How a Zeeman field on C6 polarizes the rest of thiopyrylium

Thiopyrylium, C₅H₅S⁺, is the planar ring S–CH–CH–CH–CH–CH, numbered 1 to 6 in that order. The ring atoms lie on a circle in the yz plane, with z pointing from its centre to S1 and numbers increasing from +z towards +y, and outside bonds are radial. Its bonds, and their symmetric copies, are S1–C2 = 1.69, C2–C3 = 1.39, C3–C4 = 1.40 and C–H = 1.09 Å. Ĥ is the Coulomb Hamiltonian of 6 π electrons (44 more are frozen) in 6 orbitals: π₁² π₂² π₃² of Hartree–Fock (RHF) in cc-pVDZ, and the 3 virtual π combinations closest to the STO-3G space. Its rounded integrals define a finite-basis problem, not the continuum one. Energies are in Eh, with totals counted from E(RHF) = −589.526 Eh. The Fock levels are π₁ −0.734 (33% on S1), π₂ −0.587 (40% on S1), π₃ −0.575 (28% each on C2 and C6), π₄ −0.097 (29% on C4), π₅ 0.009 (28% each on C3 and C5) and π₆ 0.198 (30% on C4). Percentages are uncertified weights of orbitals on atoms and, below, of vectors in excitations i → a of the RHF determinant (only the largest are listed).

ψ is the lowest of 95 ¹A₁ states (in C₂v), with energy E₀. Let O_b be the π spin S_z on atom b, in Löwdin-orthogonalized projections of the valence STO-3G functions. Adding −εO_a to Ĥ, where a is C6, changes ⟨O_b⟩ by εR_b to first order. Bound R_b, first when b is C4. Bounds are rounded outwards. Widths are taken from the printed bounds; other table entries, intermediate steps and diagnostics use unrounded values.

As an exception, the self-response's ratio to the uncoupled one comes from the printed numbers. Its range is rounded outwards.

R_b = 2⟨f|K⁻¹|g⟩, where K = Ĥ − E₀, and f and g are O_aψ and O_bψ, both triplets. An untimed diagonalization, then verified, supplies ψ and the gap in K ⪰ Δ for each symmetry in which f has a part:
symmetry | states | lowest state | Δ | f consists of | ‖f‖ | ‖g‖ | ⟨f, g⟩
³A₁ | 93 | 79% π₂ → π₄ | 0.176 | 49% π₃ → π₅ and 27% π₁ → π₄ | 0.2807 | 0.3903 | 0.0089
³B₂ | 96 | 87% π₃ → π₄ | 0.196 | 46% π₃ → π₄ and 26% π₁ → π₅ | 0.281 | 0 | 0

For any x and y, with residuals r = f − Kx and s = g − Ky, J = ⟨f, y⟩ + ⟨x, s⟩ is off by ⟨r|K⁻¹|s⟩. As ‖2K⁻¹ − 1/Δ‖ ≤ 1/Δ, R_b lies in 2J + (⟨r, s⟩ ± ‖r‖‖s‖)/Δ, summed over symmetries (Barnsley–Robinson). With x = y = 0 this is (0.008935 ± 0.2807×0.3903)/0.176 ≈ [−0.58, 0.68]. Taking x = f/ω, with f's mean excitation energy ω = 0.248 and 0.255, and y likewise, gives 0.1311 + (0.008760 ± 0.1138×0.1837)/0.176 ≈ [0.06, 0.30]. Later rows make J stationary in larger spaces: the span of O_cψ over all atoms c, or excitations of the determinant. Widths are relative to the uncertified R_b = 0.189.
x and y | dimension | ms | 2J | centre shift | ± | R_b | relative width | R_a
x = y = 0 | 0 | 2 | 0 | 0.051 | 0.622 | [−0.58, 0.68] | 667% | [0.00, 1.71]
x ∝ f, y ∝ g | 2 | 2 | 0.131 | 0.05 | 0.119 | [0.06, 0.30] | 127% | [1.25, 1.53]
span of all O_cψ | 5 | 3 | 0.132 | 0.074 | 0.116 | [0.09, 0.33] | 127% | [1.27, 1.54]
singles | 9 | 2 | 0.137 | 0.134 | 0.495 | [−0.23, 0.77] | 529% | [1.05, 2.37]
up to doubles | 54 | 3 | 0.103 | 0.19 | 0.443 | [−0.15, 0.74] | 471% | [1.14, 2.29]
up to triples | 135 | 3 | 0.1871 | 0.0103 | 0.0315 | [0.165, 0.229] | 34% | [1.360, 1.441]
up to quadruples | 180 | 3 | 0.1864 | 0.0131 | 0.0178 | [0.181, 0.218] | 20% | [1.366, 1.407]

Pooling the symmetries, with one gap and total norms, would make the doubles' interval 1.3 times as wide. The 5 vectors made from the correlated ψ give an interval 3.7 times narrower than the 54 excitations of the determinant.

For all atoms, beside the uncertified sum over uncoupled RHF orbitals:
b | bonds from C6 | ⟨f, g⟩ | uncoupled | x ∝ f, y ∝ g | span of all O_cψ | up to quadruples | first of all the trial spaces to fix the sign
C6 | 0 | 0.1578 | 0.408 | [1.25, 1.53] | [1.27, 1.54] | [1.366, 1.407] | x ∝ f, y ∝ g
S1 | 1 | −0.0609 | −0.128 | [−0.69, −0.47] | [−0.71, −0.49] | [−0.602, −0.560] | x ∝ f, y ∝ g
C5 | 1 | −0.0872 | −0.176 | [−0.84, −0.59] | [−0.84, −0.60] | [−0.728, −0.691] | x ∝ f, y ∝ g
C2 | 2 | −0.0002 | −0.036 | [−0.11, 0.17] | [−0.11, 0.16] | [−0.005, 0.036] | never
C4 | 2 | 0.0089 | −0.014 | [0.06, 0.30] | [0.09, 0.33] | [0.181, 0.218] | x ∝ f, y ∝ g
C3 | 3 | −0.0184 | −0.055 | [−0.42, −0.17] | [−0.44, −0.20] | [−0.329, −0.292] | x ∝ f, y ∝ g

The uncoupled estimate has the wrong sign at C4. By the best bounds on R_a, the self-response is 3.34 to 3.45 times the uncoupled one.